A waveguide of width 4 with two bulges

x | 0 | 6 | 9 | 12 | 13 | 15 | 19
ceiling | 4 | 2 | 5 | 5 | 3 | 6 | 3
floor | 0 | −2 | −2 | −1 | 0 | 1 | −1

Two hard walls run straight between these heights, and level beyond them. Bound the eigenvalues λₙ of −∇² below the continuum.

Bounds are rounded outwards (lower ones down, upper ones up), and all levels with the potential V are rounded down. Gaps and percentages come from the printed numbers.

The continuum's edge is π²/16 = 0.6168503. A cross-section of width w costs at least V = π²/w², so the lowest level of −f″ + Vf is a lower bound. Trial states f(x) times the local transverse ground state instead see W = V + (π²(a² + ab + b²)/3 + (a − b)²/4)/w², where a and b are the floor's and ceiling's slopes. So every level of −f″ + Wf is an upper bound (Born–Huang).

x | w | a, b | Ww²
0 to 6 | 4 | −1/3, −1/3 | 10π²/9 = 10.97
6 to 9 | 4 to 7 | 0, 1 | 4π²/3 + 1/4 = 13.41
9 to 12 | 7 to 6 | 1/3, 0 | 28π²/27 + 1/36 = 10.26
12 to 13 | 6 to 3 | 1, −2 | 2π² + 9/4 = 21.99
13 to 15 | 3 to 5 | 1/2, 3/2 | 25π²/12 + 1/4 = 20.81
15 to 19 | 5 to 4 | −1/2, −3/4 | 67π²/48 + 1/64 = 13.79

At the energy edge − κ², the solution that decays on the left starts with f′/f = κ. By Sturm, a level lies lower exactly if f has a node or ends with f′/f < −κ. In unit steps, integrate with each step's least V at κ = 0.55, and with its largest W at κ = 0.32. The integration carries unrounded values.

to x | w there | least V | f′/f | largest W | f′/f
1 | 4 | 0.617 | 0.550 | 0.685 | 0.370
2 | 4 | 0.617 | 0.550 | 0.685 | 0.394
3 | 4 | 0.617 | 0.550 | 0.685 | 0.405
4 | 4 | 0.617 | 0.550 | 0.685 | 0.410
5 | 4 | 0.617 | 0.550 | 0.685 | 0.412
6 | 4 | 0.617 | 0.550 | 0.685 | 0.413
7 | 5 | 0.395 | 0.409 | 0.838 | 0.514
8 | 6 | 0.274 | 0.260 | 0.536 | 0.355
9 | 7 | 0.201 | 0.113 | 0.372 | 0.150
10 | 20/3 | 0.201 | −0.004 | 0.231 | −0.141
11 | 19/3 | 0.222 | −0.100 | 0.256 | −0.501
12 | 6 | 0.246 | −0.189 | 0.285 | −1.644
13 | 3 | 0.274 | −0.285 | 2.443 | node
14 | 4 | 0.617 | −0.013 | 2.312 | –
15 | 5 | 0.395 | 0.067 | 1.301 | –
16 | 19/4 | 0.395 | 0.136 | 0.611 | –
17 | 9/2 | 0.437 | 0.225 | 0.681 | –
18 | 17/4 | 0.487 | 0.320 | 0.764 | –
19 | 4 | 0.546 | 0.413 | 0.862 | –

The first ends above −0.55 with no node, so no level is below 0.3143. The second has a node, so λ₁ ≤ 0.5145. These and finer steps give these levels, where with V only the first is a bound:

step | levels with V | with W
1 | 0.3257, 0.5220, 0.6167650 | 0.5072
1/4 | 0.3567, 0.5632 | 0.4556
1/32 | 0.3667, 0.5749 | 0.4439

Cutting off a lead 1.5 widths down with a Robin wall of coefficient κ leaves a tail that costs at least its threshold minus κ². So λₙ is at least the smaller of that and the cut region's n-th level, which finite elements bound by Lehmann–Goerisch. The same functions, with tails that decay at the rate κ, give upper bounds. Binding is the edge minus the upper bound.

n | κ | lower | upper | binding/edge | gap/binding
1 | 0.4402 | 0.422991 | 0.422995 | 31.4% | 0.0021%

Neumann cuts at x = 0 and 19 leave level 2 at or above 0.6849, so exactly one level lies below the edge. Of the binding energy of λ₁, in steps of 1/32, V gives 129%, and W gives 89%. The stepped V also has one spurious level.